Raising a lower bound with cutting planes, one fixed square at a time: 6 electrons in 6 orbitals of NiH₄²⁻

NiH₄²⁻, tetrahedral at the metal. Bond lengths in Å: Ni–H4 1.52. We keep 6 electrons in 6 localized RHF/def2-SVP orbitals, and freeze the other 28. Filled in the mean field: 1 = d(Ni), 2 = d′(Ni), 3 = σ(Ni–H4). Empty: 4 = dxz(Ni), 5 = outer d(Ni), 6 = outer d′(Ni). Outer orbitals lie beyond the valence shells.

Let a_p and b_p remove an up and a down electron from orbital p, and E_pq = a_p†a_q + b_p†b_q. Then H = Σ h_pq E_pq + ½ Σ (pq|rs) (E_pq E_rs − δ_qr E_ps) is defined by these rounded integrals, with h_pq = h_qp and (pq|rs) = (qp|rs) = (rs|pq). Any others are set to zero. That can drop small repulsion integrals, apart from their mean field, which we add to h. With that and the rounding, this H is only a model of the active space. Energies are in millihartree.
h11 = −3732, h22 = −3589, h33 = −1871, h44 = −3480, h55 = −1243, h66 = −1246, h16 = 688, h23 = 1, h24 = −13, h25 = 713, h34 = −296, h35 = −43, h45 = 5
(11|11) = 1031, (11|22) = 927, (11|33) = 345, (11|44) = 924, (11|55) = 631, (11|66) = 665, (22|22) = 1004, (22|33) = 343, (22|44) = 870, (22|55) = 668, (22|66) = 617, (33|33) = 533, (33|44) = 341, (33|55) = 345, (33|66) = 345, (44|44) = 902, (44|55) = 601, (44|66) = 614, (55|55) = 537, (55|66) = 492, (66|66) = 535
(12|12) = 45, (13|13) = 3, (14|14) = 20, (15|15) = 14, (16|16) = 135, (23|23) = 4, (24|24) = 41, (25|25) = 141, (26|26) = 14, (34|34) = 18, (35|35) = 21, (36|36) = 20, (45|45) = 15, (46|46) = 7, (56|56) = 25
(11|16) = −251, (11|25) = −229, (11|34) = 86, (11|35) = 13, (11|45) = −9, (22|16) = −216, (22|23) = −4, (22|25) = −252, (22|34) = 77, (22|35) = 4, (22|45) = −8, (33|16) = −6, (33|23) = 2, (33|24) = 7, (33|25) = −6, (33|34) = −21, (33|35) = 12, (33|45) = 12, (44|16) = −215, (44|25) = −207, (44|34) = 83, (44|35) = 12, (44|45) = −9, (55|16) = −96, (55|23) = −3, (55|24) = 2, (55|25) = −101, (55|34) = 39, (55|45) = −2, (66|16) = −91, (66|23) = 4, (66|25) = −95, (66|34) = 43, (66|35) = 18, (66|45) = −3
(12|13) = 2, (12|15) = −15, (12|26) = −14, (12|36) = 5, (12|56) = 22, (13|14) = 3, (13|15) = 2, (13|26) = 2, (13|36) = 6, (13|56) = 4, (14|46) = −7, (15|26) = 14, (15|36) = 3, (16|23) = 2, (16|25) = 110, (16|34) = −28, (16|35) = 3, (16|45) = 4, (23|24) = 5, (23|34) = 2, (23|35) = 6, (23|45) = −2, (24|45) = −13, (25|34) = −28, (25|35) = −3, (25|45) = 5, (26|36) = 3, (34|35) = 6, (36|56) = 11

E₀ is the lowest energy of this finite-basis H for 6 electrons with total spin 0. ⟨H⟩ is linear in the moments γ_pq = ⟨E_pq⟩ and Γ(pq|rs) = ⟨E_pq E_rs⟩ − δ_qr γ_ps, the spin-free one- and two-electron reduced density matrices (RDMs). As H is real, we can take the state to be real, with γ_pq = γ_qp and Γ(pq|rs) = Γ(rs|pq) = Γ(qp|sr). Minimizing ⟨H⟩ over all values of the moments that meet a chosen set of necessary conditions is a semidefinite program, and gives a lower bound (the variational 2-RDM method, or bootstrap).

Our operators are the excitations E_pq, the triplet excitations M_pq = √6 b_p†a_q, the singlet pairs S_pq = b_q a_p + b_p a_q, the triplet pairs T_pq = √6 a_q a_p, the hole pairs S† and T†, and c_p = √2 a_p and c†. The square roots only clear fractions. Averaging a state over all directions of its spin leaves γ and Γ unchanged, so we always do so, for trial states too. Then γ and Γ determine the averages of our operators' products, through ⟨a_p†a_q⟩ = γ_pq/2, ⟨a_p†b_r†b_s a_q⟩ = [2Γ(pq|rs) + Γ(ps|rq)]/6 and ⟨a_p†a_r†a_s a_q⟩ = [Γ(pq|rs) − Γ(ps|rq)]/6, and the same with a and b exchanged.

The N-representability conditions that we impose are:
- Sum rules, two for the number of electrons and one for the total spin: Σ γ_pp = 6, Σ_r Γ(pq|rr) = 5γ_pq and Σ_r Γ(pr|rq) = −γ_pq.
- The square O†O has ⟨O†O⟩ ≥ 0 for every real combination O of the operators in a chosen basis, so that their moment matrix ⟨A†B⟩ is positive semidefinite. It has a block for each type of operator, and the constant 1 counts as type E. Complete blocks give the P (S, T), Q (S†, T†) and G (E, M) conditions.

For a cubic operator O, the three-body terms cancel in the anticommutator {O†, O} = O†O + OO†, which we take as its square. So ⟨{O†, O}⟩ ≥ 0 is one more condition on the same moments (Erdahl). Cubic operators in the basis get blocks of their own, with entries ⟨{A†, B}⟩. The blocks Ec and Ma hold the products E_pq c_r (spin 1/2) and M_pq a_r (spin 3/2), and if complete they give the T2 condition. Sc and Ta hold S_pq c_r (spin 1/2) and T_pq a_r (spin 3/2), and give T1. Not all are independent, as S_pq c_r + S_qr c_p + S_rp c_q = 0.

This H is small enough to diagonalize, so we do that first. To make a trial state, we take the main kets of the exact lowest state, and optimize and round their amplitudes. This trial state, which we don't normalize, gives an upper bound. In its kets, pq creates the singlet pair a_p†b_q† + a_q†b_p†, and pp creates a_p†b_p†.
ψ = 1000|11 22 33⟩ − 248|11 33 44⟩ − 60|22 33 44⟩ − 41|11 33 55⟩ − 38|22 33 66⟩ + 32|11 22 34⟩ − 26|16 25 33⟩ + 20|11 24 33⟩ + 17|11 25 34⟩ − 16|11 22 44⟩ + 16|16 22 34⟩ + 11|33 44 66⟩ + 8|16 22 33⟩ − 6|11 22 55⟩ − 6|11 22 66⟩ + 6|11 25 33⟩ + 5|12 33 56⟩ − 4|11 33 66⟩ + 4|16 33 55⟩ − 4|22 33 55⟩ + 4|25 33 66⟩ + 4|33 44 55⟩ − 3|11 22 45⟩ + 3|11 44 55⟩ − 2|11 34 55⟩ + 2|11 35 44⟩ + 2|11 44 66⟩ − 2|16 22 44⟩ − 2|16 33 44⟩ − 2|16 34 55⟩ − 2|22 34 66⟩ − 2|25 34 66⟩ + 2|33 55 66⟩ + |11 24 35⟩ − |11 25 44⟩ + |12 34 56⟩ + |12 36 44⟩ + |13 22 56⟩
Its energy is U ≈ −9498.720, and its correlation energy, counted from its first ket, is 39. The orbitals hold 1.99, 1.88, 2.00, 0.13, 0.01 and 0.01 electrons, each rounded separately. By the gap we mean U minus the lower bound, and by a gain or loss a rise or fall of the lower bound. We also use E₀ to judge our progress and decide when to stop.

We start with every linear and quadratic operator in the basis. The bound is then −9502.71.

Instead of enlarging the basis, we now add cutting planes: single conditions ⟨{O†, O}⟩ ≥ 0, in which O has up to 5 terms with fixed coefficients. The most violated cut on a few operators is the lowest eigenvector of their moment matrix at the minimizer. We also try 1 − θ times that matrix plus θ times the trial state's, which favours an O that nearly annihilates ψ. The eigenvectors are scaled and rounded to integers.

If the square averages to −v at the minimizer and to s in ψ, then moving the minimizer a fraction v/(v + s) of the way to ψ satisfies the cut. So its gain has the ceiling gap × v/(v + s). At each step we search the cubic operators for small sets that give a violated cut, and shortlist up to ten by cheap estimates that use ψ. We make their cuts for θ = 0, 0.5, 0.8 and 0.95, and discard any that the minimizer satisfies. We try the rest by solving again, and keep the best. Those that we show or work through are picked afterwards: the winner, and a random sample that favours cuts from the same set. Choices are made before rounding, and ties or very near ties are broken arbitrarily. Gains, losses and computed bounds follow from the rounded gaps, so a very small gain or loss shows as zero. Moments, matrix entries, weights and other diagnostics are each rounded from unrounded values, so they can disagree in the last digits, or show as zero when small. Numbers are computed in floating point unless they are called proved. Proved bounds are rounded outwards, and the windows between them come from the printed numbers, as do percentages. By the minimizer we mean the optimal moments, taken near their analytic centre if they aren't unique.

The dual solution is a certificate: it writes ⟨H⟩ as the bound plus nonnegative terms, such as weighted squares. A term's slack is its value in ψ, so the slacks add up to the gap and show where the bound, or ψ, falls short. In a tight certificate, an operator's square can therefore have a large weight only if the operator nearly annihilates ψ. A certificate's split into squares isn't unique, so squares that we quote in different places can come from different splits.

Step 1. The gap is 3.99. We try 15 cuts, and show 5.
The minimizer has Γ(66|66) = 0.0059 (0.0031 in ψ) and Γ(55|66) = 0.007 (0.003 in ψ). For A = M62a6 and B = M61a5,
⟨{A†, A}⟩ = 3γ66 − Γ(22|66) − 2Γ(26|62) − 3Γ(66|66) = 0.0106
⟨{A†, B}⟩ = Γ(12|56) − Γ(16|52) = −0.0210, ⟨{B†, B}⟩ = 3γ66 + Γ(11|55) − 2Γ(11|66) − Γ(15|51) − Γ(16|61) − 2Γ(55|66) − Γ(56|65) = 0.0224
In ψ, these entries are 0.014; −0.0170, 0.022.
θ | O | ⟨{O†, O}⟩ | in ψ | ceiling | gain
0 | 3A + 2B | −0.067 | 0.010 | 3.5 | 0.27
0.5 | 4A + 3B | −0.13 | 0.014 | 3.6 | 0.34
0.5 | 4 M52a5 − M32a3 | −0.10 | 0.017 | 3.4 | 0.16
0 | 4 M62a5 + M52a6 | −0.092 | 0.022 | 3.2 | 0.19
0.8 | S36c4 − S46c3 | −0.017 | 0.0019 | 3.6 | 0.15
We keep the square of 4 M62a6 + 3 M61a5. Since M61a5 takes an electron from the nearly empty outer d(Ni), and its adjoint takes an electron from the nearly empty outer d′(Ni), both nearly annihilate ψ, and its square averages to only 0.022 there.

Step 2. The gap is 3.65. We try 15 cuts, and show 7.
Terms with most slack, taking at most one from each block: the square of E25 + 0.97 E16 − 0.89 E11 + 3.38 + … with weight 209 has 0.9; the square of S33† − 0.2 S34† + 0.1 S22† + 0.09 S35† + … with weight 111 has 0.35; the square of S66 + 0.61 S55 + 0.17 S44 + 0.15 S45 + … with weight 67 has 0.23.
The minimizer has γ44 = 0.146 (0.126 in ψ) and Γ(33|55) = 0.006 (0.014 in ψ). For A = S35c4 and B = S34c5,
⟨{A†, A}⟩ = 4 − 2γ33 − 2γ44 − 2γ55 + Γ(33|44) + 2Γ(33|55) + 2Γ(35|53) + Γ(44|55) = 0.00095
⟨{A†, B}⟩ = −2 + γ33 + γ44 + γ55 − Γ(33|44) − Γ(33|55) − Γ(34|43) − Γ(35|53) + Γ(45|54) = −0.0128, ⟨{B†, B}⟩ = 4 − 2γ33 − 2γ44 − 2γ55 + 2Γ(33|44) + Γ(33|55) + 2Γ(34|43) + Γ(44|55) = 0.030
In ψ, these entries are 0.00398; −0.00774, 0.01588.
θ | O | ⟨{O†, O}⟩ | in ψ | ceiling | gain
0 | 3A + B | −0.038 | 0.0053 | 3.2 | 0.16
0.5 | 5A + 2B | −0.11 | 0.008 | 3.4 | 0.18
0.8 | 2A + B | −0.017 | 0.0008 | 3.5 | 0.18
0.8 | M52a5 | −0.0052 | 0.00040 | 3.4 | 0.24
0.95 | 12 S22c5 + 3 S44c5 − S33c5 | −0.75 | 0.19 | 2.91 | 0.03
0.95 | 2 S45c3 + S34c5 | −0.017 | 0.0008 | 3.5 | 0.18
0 | S35c4 − S45c3 | −0.017 | 0.0008 | 3.5 | 0.18
We keep the square of M52a5.

Step 3. The gap is 3.41. We try 21 cuts, and show 5.
Slack in each block or other part of the certificate, leaving out any that rounds to zero: E 1.51, M 0.81, S 0.32, S† 0.35, T 0.24, T† 0.06, cuts 0.12.
The minimizer has Γ(26|62) = −0.0087 (−0.0062 in ψ; coefficient 14 in ⟨H⟩) and Γ(55|66) = 0.0067 (0.0033 in ψ). For A = E62c5 and B = E65c2,
⟨{A†, A}⟩ = 2γ66 + Γ(22|55) + 2Γ(26|62) − Γ(55|66) = −0.0017
⟨{A†, B}⟩ = −γ66 + Γ(25|52) − Γ(26|62) − Γ(56|65) = 0.0051, ⟨{B†, B}⟩ = 2γ66 + Γ(22|55) − Γ(22|66) + 2Γ(56|65) = 0.007
In ψ, these entries are 0.0035; 0.0035, 0.0068.
θ | O | ⟨{O†, O}⟩ | in ψ | ceiling | gain
0 | 2A − B | −0.020 | 0.0068 | 2.54 | 0.08
0.95 | 13 M31a2 − 3 M62a4 + 2 M21a4 + M21a3 | −1.9 | 1.3 | 2.02 | 0.09
0.5 | 12 S25c1 − 11 S11c6 − 10 S22c6 + 6 S33c6 − 3 S44c6 | −2.7 | 0.75 | 2.67 | 0.14
0.5 | 4 S44c1 + S22c1 + S25c6 | −0.23 | 0.23 | 1.71 | 0.05
0 | 4 S22c5 − 2 S33c5 + S44c5 | −0.20 | 0.11 | 2.20 | 0.09
We keep the square of 12 S25c1 − 11 S11c6 − 10 S22c6 + 6 S33c6 − 3 S44c6. To see why S22c6 and S44c6 go together, note that (S22c6)†|11 33 44⟩ = (S44c6)†|11 22 33⟩. These kets have amplitudes −248 and 1000 in ψ, so they cancel in the adjoint of S22c6 + 0.25 S44c6. Its square averages to 0.028 in ψ, against 0.49 for S22c6 alone.

Step 4. The gap is 3.27. We try 13 cuts, and show 8.
The minimizer has γ44 = 0.156 (0.126 in ψ). For A = S44c1, B = S66c1, C = S22c1 and D = S25c6,
⟨{A†, A}⟩ = 8 − 4γ11 − 8γ44 + 4Γ(11|44) + 4Γ(44|44) = 0.5245
⟨{A†, B}⟩ = 4Γ(46|46) = 0.032, ⟨{B†, B}⟩ = 8 − 4γ11 − 8γ66 + 4Γ(11|66) + 4Γ(66|66) = 0.050
⟨{A†, C}⟩ = 4Γ(24|24) = −1.968, ⟨{B†, C}⟩ = 4Γ(26|26) = −0.030, ⟨{C†, C}⟩ = 8 − 4γ11 − 8γ22 + 4Γ(11|22) + 4Γ(22|22) = 7.34
⟨{A†, D}⟩ = 0, ⟨{B†, D}⟩ = −2Γ(12|65) − 2Γ(15|62) = 0.001, ⟨{C†, D}⟩ = 2Γ(16|25) = −0.24, ⟨{D†, D}⟩ = 4 − 2γ22 − 2γ55 − 2γ66 + 2Γ(22|55) + Γ(22|66) + 2Γ(25|52) + Γ(55|66) = 0.28
In ψ, these entries are 0.4829; 0.02507, 0.0274; −1.84515, −0.0349, 7.4486; 0, 0.0017, −0.213, 0.2464.
θ | O | ⟨{O†, O}⟩ | in ψ | ceiling | gain
0 | 11A − 4B + 3C + 2D | −3.4 | 1.2 | 2.42 | 0.14
0.5 | 15A − 6B + 4C + 3D | −6.5 | 1.6 | 2.62 | 0.15
0.8 | 12A − 7B + 3C + 3D | −3.6 | 0.63 | 2.78 | 0.09
0.95 | 8A − 5B + 2C + 2D | −1.6 | 0.28 | 2.78 | 0.09
0 | 11 S44c1 + 3 S22c1 + 2 S25c6 | −2.2 | 2.1 | 1.67 | 0.07
0.5 | 4 S22c5 − S33c5 + S44c5 | −0.12 | 0.038 | 2.48 | 0.05
0.5 | 2 T14a6 + T13a6 | −0.025 | 0.0013 | 3.1 | 0.04
0 | 2 T23a5 − T24a5 | −0.025 | 0.0013 | 3.1 | 0.04
We keep the square of 15 S44c1 − 6 S66c1 + 4 S22c1 + 3 S25c6. Note that S44c1|11 33 44⟩ = S22c1|11 22 33⟩. These kets have amplitudes −248 and 1000 in ψ, so they cancel in S44c1 + 0.25 S22c1. Its square averages to 0.026 in ψ, against 0.48 for S44c1 alone.

Step 5. The gap is 3.12. We try 13 cuts, and show 4.
The minimizer has Γ(26|62) = −0.0087 (−0.0062 in ψ; coefficient 14 in ⟨H⟩) and Γ(55|66) = 0.007 (0.003 in ψ). For A = E62c5 and B = E65c2,
⟨{A†, A}⟩ = 2γ66 + Γ(22|55) + 2Γ(26|62) − Γ(55|66) = −0.0023
⟨{A†, B}⟩ = −γ66 + Γ(25|52) − Γ(26|62) − Γ(56|65) = 0.0057, ⟨{B†, B}⟩ = 2γ66 + Γ(22|55) − Γ(22|66) + 2Γ(56|65) = 0.005
In ψ, these entries are 0.0035; 0.0035, 0.0068.
θ | O | ⟨{O†, O}⟩ | in ψ | ceiling | gain
0 | 2A − B | −0.027 | 0.0068 | 2.49 | 0.10
0 | 5 E61c5 − 4 E52c5 − 4 E66c2 + 2 E55c2 | −0.21 | 0.070 | 2.34 | 0.08
0 | 8 M31a2 + M21a3 + M21a4 | −0.58 | 0.60 | 1.53 | 0.06
0 | 8 M31a2 − 2 M62a4 + M21a3 + M21a4 | −0.76 | 0.56 | 1.80 | 0.07
We keep the square of 2 E62c5 − E65c2. Since E65c2 takes an electron from the nearly empty outer d(Ni), and its adjoint takes an electron from the nearly empty outer d′(Ni), both nearly annihilate ψ, and its square averages to only 0.0068 there.

Step 6. The gap is 3.02. We try 26 cuts, and show 7.
The minimizer has Γ(55|55) = 0.0044 (0.0034 in ψ) and Γ(56|65) = 0.0004 (−0.0008 in ψ; coefficient 25 in ⟨H⟩). For A = M52a5 and B = M62a6,
⟨{A†, A}⟩ = 3γ55 − Γ(22|55) − 2Γ(25|52) − 3Γ(55|55) = 0
⟨{A†, B}⟩ = −Γ(55|66) − 2Γ(56|65) = −0.00577, ⟨{B†, B}⟩ = 3γ66 − Γ(22|66) − 2Γ(26|62) − 3Γ(66|66) = 0.018
In ψ, these entries are 0.0003954; −0.0017598, 0.014134.
θ | O | ⟨{O†, O}⟩ | in ψ | ceiling | gain
0 | 3A + B | −0.017 | 0.0071 | 2.13 | 0.07
0.5 | 4A + B | −0.028 | 0.0064 | 2.46 | 0.11
0.8 | 5A + B | −0.040 | 0.0064 | 2.60 | 0.12
0.95 | 6A + B | −0.051 | 0.0073 | 2.64 | 0.12
0.95 | 7 M61a6 + M51a5 | −0.071 | 0.0054 | 2.81 | 0.04
0.5 | 19 T12a4 + 11 T35a6 + 10 T23a6 − 5 T24a6 − T12a3 | −2.4 | 0.53 | 2.47 | 0.09
0.8 | 2 T14a6 + T13a6 | −0.015 | 0.0013 | 2.78 | 0.02
We keep the square of 5 M52a5 + M62a6.

Step 7. The gap is 2.898. We try 27 cuts, and show 6.
The minimizer has Γ(66|66) = 0.0045 (0.0031 in ψ) and Γ(16|61) = 0.0049 (0.0040 in ψ; coefficient 135 in ⟨H⟩). For A = M61a6 and B = M52a6,
⟨{A†, A}⟩ = 3γ66 − Γ(11|66) − 2Γ(16|61) − 3Γ(66|66) = −0.00084
⟨{A†, B}⟩ = −2Γ(12|56) − Γ(16|52) = 0.0033, ⟨{B†, B}⟩ = 3γ55 − 2Γ(22|55) + Γ(22|66) − Γ(25|52) − Γ(26|62) − 2Γ(55|66) − Γ(56|65) = 0.024
In ψ, these entries are 0.000323; 0.00223, 0.0212.
θ | O | ⟨{O†, O}⟩ | in ψ | ceiling | gain
0 | 6A − B | −0.046 | 0.0061 | 2.56 | 0.026
0.5 | 7A − B | −0.063 | 0.0058 | 2.65 | 0.027
0.8 | 8A − B | −0.083 | 0.0062 | 2.70 | 0.027
0.5 | 29 M61a6 − M32a6 | −1.2 | 0.56 | 1.98 | 0.042
0.95 | 7 M61a6 + M51a5 | −0.069 | 0.0054 | 2.69 | 0.033
0.8 | 7 M51a6 + M61a5 | −0.087 | 0.015 | 2.47 | 0.083
We keep the square of 7 M51a6 + M61a5.

Step 8. The gap is 2.815. We try 23 cuts, and show 7.
The minimizer has Γ(66|66) = 0.0045 (0.0031 in ψ) and Γ(16|61) = 0.0049 (0.0040 in ψ; coefficient 135 in ⟨H⟩). For A = M61a6 and B = M52a6,
⟨{A†, A}⟩ = 3γ66 − Γ(11|66) − 2Γ(16|61) − 3Γ(66|66) = −0.00122
⟨{A†, B}⟩ = −2Γ(12|56) − Γ(16|52) = 0.0034, ⟨{B†, B}⟩ = 3γ55 − 2Γ(22|55) + Γ(22|66) − Γ(25|52) − Γ(26|62) − 2Γ(55|66) − Γ(56|65) = 0.0253
In ψ, these entries are 0.000323; 0.00223, 0.0212.
θ | O | ⟨{O†, O}⟩ | in ψ | ceiling | gain
0 | 6A − B | −0.059 | 0.0061 | 2.55 | 0.062
0.5 | 7A − B | −0.082 | 0.0058 | 2.63 | 0.065
0.95 | 8A − B | −0.11 | 0.006 | 2.67 | 0.065
0 | 22 M61a6 − M32a6 | −0.74 | 0.46 | 1.74 | 0.047
0.5 | 5 M61a6 + M51a5 | −0.048 | 0.0047 | 2.56 | 0.077
0 | 16 T12a4 + 13 T35a6 + 9 T23a6 − 4 T24a6 − T12a3 | −2.3 | 0.87 | 2.04 | 0.096
0.8 | 21 T12a4 + 12 T23a6 + 7 T35a6 − T12a3 | −2.0 | 1.0 | 1.88 | 0.068
We keep the square of 16 T12a4 + 13 T35a6 + 9 T23a6 − 4 T24a6 − T12a3. Note that T12a4|11 22 34⟩ = T12a3|11 22 33⟩. These kets have amplitudes 32 and 1000 in ψ, so they cancel in T12a4 − 0.032 T12a3. Its square averages to 0.0087 in ψ, against 0.014 for T12a4 alone.

Step 9. The gap is 2.719. We try 21 cuts, and show 6.
Terms with most slack: the square of E25 + 0.79 E16 − 0.43 E11 + 1.7 + … with weight 458 has 0.6; the square of M45 − 0.48 M32 + 0.17 M35 + 0.13 M55 + … with weight 58 has 0.37; the square of S33† − 0.25 S34† + 0.08 S11† + 0.06 S22† + … with weight 127 has 0.16.
The minimizer has Γ(66|66) = 0.0044 (0.0031 in ψ) and Γ(44|66) = 0.010 (0.002 in ψ). For A = M61a6 and B = M41a4,
⟨{A†, A}⟩ = 3γ66 − Γ(11|66) − 2Γ(16|61) − 3Γ(66|66) = −0.0010
⟨{A†, B}⟩ = −Γ(44|66) − 2Γ(46|64) = −0.0041, ⟨{B†, B}⟩ = 3γ44 − Γ(11|44) − 2Γ(14|41) − 3Γ(44|44) = 0.022
In ψ, these entries are 0.00032; 0, 0.014.
θ | O | ⟨{O†, O}⟩ | in ψ | ceiling | gain
0 | 5A + B | −0.044 | 0.022 | 1.81 | 0.047
0.5 | 6A + B | −0.063 | 0.026 | 1.92 | 0.054
0.8 | 11A + B | −0.19 | 0.053 | 2.13 | 0.057
0.95 | A | −0.0010 | 0.00032 | 2.06 | 0.025
0.5 | 5 M61a6 + M51a5 | −0.045 | 0.0047 | 2.46 | 0.069
0.5 | 2 S13c5 − 2 S36c2 + S26c3 | −0.036 | 0.016 | 1.88 | 0.034
We keep the square of 5 M61a6 + M51a5.

Step 10. The gap is 2.650. We try 21 cuts, and show 5.
The minimizer has Γ(22|66) = 0.0135 (0.0109 in ψ) and Γ(55|66) = 0.0046 (0.0033 in ψ). For A = M62a5 and B = M52a6,
⟨{A†, A}⟩ = 3γ66 + Γ(22|55) − 2Γ(22|66) − Γ(25|52) − Γ(26|62) − 2Γ(55|66) − Γ(56|65) = −0.00058
⟨{A†, B}⟩ = −3Γ(56|56) = −0.0037, ⟨{B†, B}⟩ = 3γ55 − 2Γ(22|55) + Γ(22|66) − Γ(25|52) − Γ(26|62) − 2Γ(55|66) − Γ(56|65) = 0.026
In ψ, these entries are 0.00116; −0.0022, 0.021.
θ | O | ⟨{O†, O}⟩ | in ψ | ceiling | gain
0 | 6A + B | −0.039 | 0.036 | 1.38 | 0.027
0.95 | 7A + B | −0.054 | 0.047 | 1.42 | 0.029
0.8 | 9 M62a6 + 7 M61a5 − M32a3 | −0.10 | 0.083 | 1.45 | 0.066
0 | 2 S36c2 − S13c5 − S26c3 | −0.028 | 0.032 | 1.24 | 0.032
0 | 7 S24c5 − 5 S22c5 − 4 S45c2 − 2 S34c2 − S44c5 | −0.55 | 0.16 | 2.05 | 0.005
We keep the square of 9 M62a6 + 7 M61a5 − M32a3.

Step 11. The gap is 2.584. We try 21 cuts, and show 5.
The minimizer has Γ(11|22) = 3.696 (3.730 in ψ) and Γ(23|32) = −1.846 (−1.873 in ψ; coefficient 4 in ⟨H⟩). For A = M31a2 and B = M21a4,
⟨{A†, A}⟩ = 3γ33 + Γ(11|22) − 2Γ(11|33) − Γ(12|21) − Γ(13|31) − 2Γ(22|33) − Γ(23|32) = 0.0023
⟨{A†, B}⟩ = −3Γ(23|24) = −0.050, ⟨{B†, B}⟩ = 3γ22 − 2Γ(11|22) + Γ(11|44) − Γ(12|21) − Γ(14|41) − 2Γ(22|44) − Γ(24|42) = 0.40
In ψ, these entries are 0.0153; −0.045, 0.36.
θ | O | ⟨{O†, O}⟩ | in ψ | ceiling | gain
0 | 7A + B | −0.19 | 0.48 | 0.73 | 0.009
0.95 | 6A + B | −0.12 | 0.37 | 0.63 | 0.007
0 | 9 M31a2 − 5 M31a4 + 3 M41a4 + M21a3 + M51a4 | −0.92 | 1.4 | 1.02 | 0.046
0.5 | 6 T14a6 − T23a4 | −0.16 | 0.026 | 2.22 | 0.026
0 | 4 T23a5 − T15a6 | −0.074 | 0.022 | 1.99 | 0.024
We keep the square of 9 M31a2 − 5 M31a4 + 3 M41a4 + M21a3 + M51a4.

Steps 12 to 17, showing only what we keep:
step | gap | θ | O | ⟨{O†, O}⟩ | in ψ | ceiling | gain
12 | 2.538 | 0.5 | 11 M52a5 + 2 M62a6 + M42a4 | −0.045 | 0.034 | 1.45 | 0.028
13 | 2.510 | 0.5 | 5 T14a6 − T23a4 | −0.14 | 0.024 | 2.14 | 0.032
14 | 2.478 | 0.5 | 18 T14a5 + 16 T24a6 − T13a4 | −0.72 | 0.51 | 1.45 | 0.031
15 | 2.447 | 0.8 | 7 M62a5 + M52a6 | −0.045 | 0.047 | 1.20 | 0.015
16 | 2.432 | 0.8 | 26 M31a2 − 5 M62a4 + 2 M21a3 + 2 M51a4 + M41a2 | −4.3 | 4.1 | 1.24 | 0.027
17 | 2.405 | 0 | 10 M43a6 − 5 M23a6 − 5 M44a6 − 3 M41a4 − M45a6 | −0.74 | 1.8 | 0.70 | 0.014

With 17 cuts, the bound is −9501.111 and the gap is 2.391. We stop here, because our limited search finds no candidate that gains much, though a wider one might. These are the cuts' weights in the final certificate, and what each is now worth:
step | gain when added | weight now | loss if removed now
1 | 0.34 | 0 | 0.000
2 | 0.24 | 0 | 0.000
3 | 0.14 | 0.057 | 0.072
4 | 0.15 | 0.042 | 0.171
5 | 0.10 | 7.3 | 0.050
6 | 0.12 | 0 | 0.000
7 | 0.083 | 1.4 | 0.086
8 | 0.096 | 0.076 | 0.110
9 | 0.069 | 4.4 | 0.104
10 | 0.066 | 0.55 | 0.033
11 | 0.046 | 0.022 | 0.003
12 | 0.028 | 1.3 | 0.035
13 | 0.032 | 0.34 | 0.024
14 | 0.031 | 0.11 | 0.045
15 | 0.015 | 0.59 | 0.019
16 | 0.027 | 0.017 | 0.041
17 | 0.014 | 0.033 | 0.014
Putting the cuts' terms into the basis instead (41 more operators), so that the solver can choose the coefficients, leaves a gap of 2.121.

Completing every cubic block would leave a gap of 0.159.

The sum-of-squares certificate for the conditions that we chose, rounded to rational numbers and verified in exact arithmetic, proves E₀ ≥ −9501.111.

With the trial state, we have proved −9501.111 ≤ E₀ ≤ −9498.719, a window of 2.392, or 6.1% of ψ's correlation energy. Our earlier diagonalization gave E₀ ≈ −9498.802, so the lower bound is off by 2.309 and the upper by 0.083.